(s + d)⊗h pseudo-Jahn–Teller model with a state-dependent frequency and anharmonicity: bounds on ⟨N⟩

A level |s⟩ (σz = −1) and five degenerate levels |i⟩ (σz = +1) are mixed by five degenerate vibrations aᵢ. Their number of quanta, N = Σaᵢ†aᵢ, has no cut-off, and in units of one quantum
H = N + σz − 0.1σzN + 0.05N(N − 1) + 1.5Σᵢ(|s⟩⟨i| + |i⟩⟨s|)(aᵢ + aᵢ†).
Enclose ⟨N⟩ in the lowest of the states that H connects to |s⟩ with no quanta.

Bounds are rounded outwards (lower ones down, upper ones up), and pivots are rounded down. Widths come from the printed numbers.

Rotations and reflections leave one state for each N: (Σaᵢ†²)ʲ on the starting state for N = 2j, and Σaᵢ†|i⟩⟨s| on that for N = 2j+1. Raising an |s⟩ state gives Σaᵢaᵢ† = N + 5 as the squared norm, and lowering it gives N. In this chain d(n) = ⟨n|H|n⟩ and β(n) = ⟨n−1|H|n⟩², counting sites from 0.
d(2j) = 2j − 1 + 0.1(2j) + 0.05(2j)(2j−1) = 0.2j² + 2.1j − 1, β(2j) = 2.25(2j).
d(2j+1) = (2j+1) + 1 − 0.1(2j+1) + 0.05(2j+1)(2j) = 0.2j² + 1.9j + 1.9, β(2j+1) = 2.25(2j+5).
Thus d = −1, 1.9, 1.3, 4, 4, 6.5, 7.1, 9.4, … and β = 0, 11.25, 4.5, 15.75, 9, 20.25, 13.5, 24.75, ….

The lowest state is a trial state for H + εN, whose lowest level therefore obeys E(ε) ≤ E(0) + ε⟨N⟩. So E(0) is needed from above, and E(±ε) from below. The state ψ = (100, −84, 69, −44, 24, −12, 5, −2, 1) has Σψ² = 24503 and Σdψ² = −10000 + 13406.4 + 6189.3 + 7744 + 2304 + 936 + 177.5 + 37.6 + 10.6 = 20805.4, and the links subtract 2(8400√11.25 + 5796√4.5 + 3036√15.75 + 1056√9 + 288√20.25 + 60√13.5 + 10√24.75 + 2√18) ≥ 114522.1, so ⟨H⟩ ≤ (20805.4 − 114522.1)/24503 ≤ −3.8247. Its own value of N, (7056 + 9522 + 5808 + 2304 + 720 + 150 + 28 + 8)/24503 ≈ 1.04, is no bound.

For ε = 0.05, d(2j) = 0.2j² + 2.2j − 1 and d(2j+1) = 0.2j² + 2j + 1.95. For any weight q > 0, a link can lower the energy by at most qψ(n)² + (β/q)ψ(n−1)², by a completed square. So H ≥ diag R, with R(n) = d(n) − q(n) − β(n+1)/q(n+1) and q(0) = 0. The weights q(2j) = 1.25(2j) and q(2j+1) = 0.9(2j+5) give
R(2j) = 0.2j² + 2.2j − 1 − 1.25(2j) − 2.5 = 0.2j² − 0.3j − 3.5,
R(2j+1) = 0.2j² + 2j + 1.95 − 0.9(2j+5) − 1.8 = 0.2j² + 0.2j − 4.35.
Beyond site 8, R(n) ≥ R(9) = −0.35 ≥ x = −3.7744, so there the pivots of H − x, eliminated inwards by p(n) = d(n) − x − β(n+1)/p(n+1), are at least q(n). From q(9) = 11.7, rounding down:
p(8): 14.7744 − 29.25/11.7 → 12.2744
p(7): 13.5244 − 18/12.2744 → 12.0579
p(6): 11.1744 − 24.75/12.0579 → 9.1218
p(5): 10.5244 − 13.5/9.1218 → 9.0444
p(4): 7.9744 − 20.25/9.0444 → 5.7354
p(3): 7.9244 − 9/5.7354 → 6.3551
p(2): 5.1744 − 15.75/6.3551 → 2.696
p(1): 5.7244 − 4.5/2.696 → 4.0552
p(0): 2.7744 − 11.25/4.0552 → 0.0001
All are positive, so E(0.05) ≥ −3.7744.

For ε = −0.05, d(2j) = 0.2j² + 2j − 1 and d(2j+1) = 0.2j² + 1.8j + 1.85. The same q gives R(2j) = 0.2j² − 0.5j − 3.5 and R(2j+1) = 0.2j² − 4.45. Beyond site 8, R(n) ≥ R(9) = −1.25 ≥ x = −3.8795, and from q(9) = 11.7:
p(8): 14.0795 − 29.25/11.7 → 11.5795
p(7): 12.9295 − 18/11.5795 → 11.375
p(6): 10.6795 − 24.75/11.375 → 8.5036
p(5): 10.1295 − 13.5/8.5036 → 8.5419
p(4): 7.6795 − 20.25/8.5419 → 5.3088
p(3): 7.7295 − 9/5.3088 → 6.0342
p(2): 5.0795 − 15.75/6.0342 → 2.4693
p(1): 5.7295 − 4.5/2.4693 → 3.9071
p(0): 2.8795 − 11.25/3.9071 → 0.0001
So E(−0.05) ≥ −3.8795.

Hence ⟨N⟩ ≥ (−3.7744 + 3.8247)/0.05 = 1.006 and ⟨N⟩ ≤ (−3.8247 + 3.8795)/0.05 = 1.096. With more digits in the energies, and ⟨N⟩ ≈ 1.05 as the scale:
last site kept | ε | lower | upper | width/⟨N⟩
4 | ±0.1 | 0.57 | 1.51 | 0.90
4 | ±0.01 | −2.99 | 5.06 | 7.7
4 | ±0.001 | −39.1 | 41.2 | 76
8 | ±0.1 | 0.97 | 1.14 | 0.16
8 | ±0.01 | 1.037 | 1.063 | 0.025
8 | ±0.001 | 0.999 | 1.100 | 0.096
13 | ±0.1 | 0.97 | 1.14 | 0.16
13 | ±0.01 | 1.041 | 1.058 | 0.016
13 | ±0.001 | 1.0489 | 1.0505 | 0.0015

The curvature −E″(0) ≈ 1.6 adds about 1.6|ε| to the width at small ε, while errors in the energies are divided by |ε|. From the row with last site 13 and ε = ±0.001, 1.0489 ≤ ⟨N⟩ ≤ 1.0505.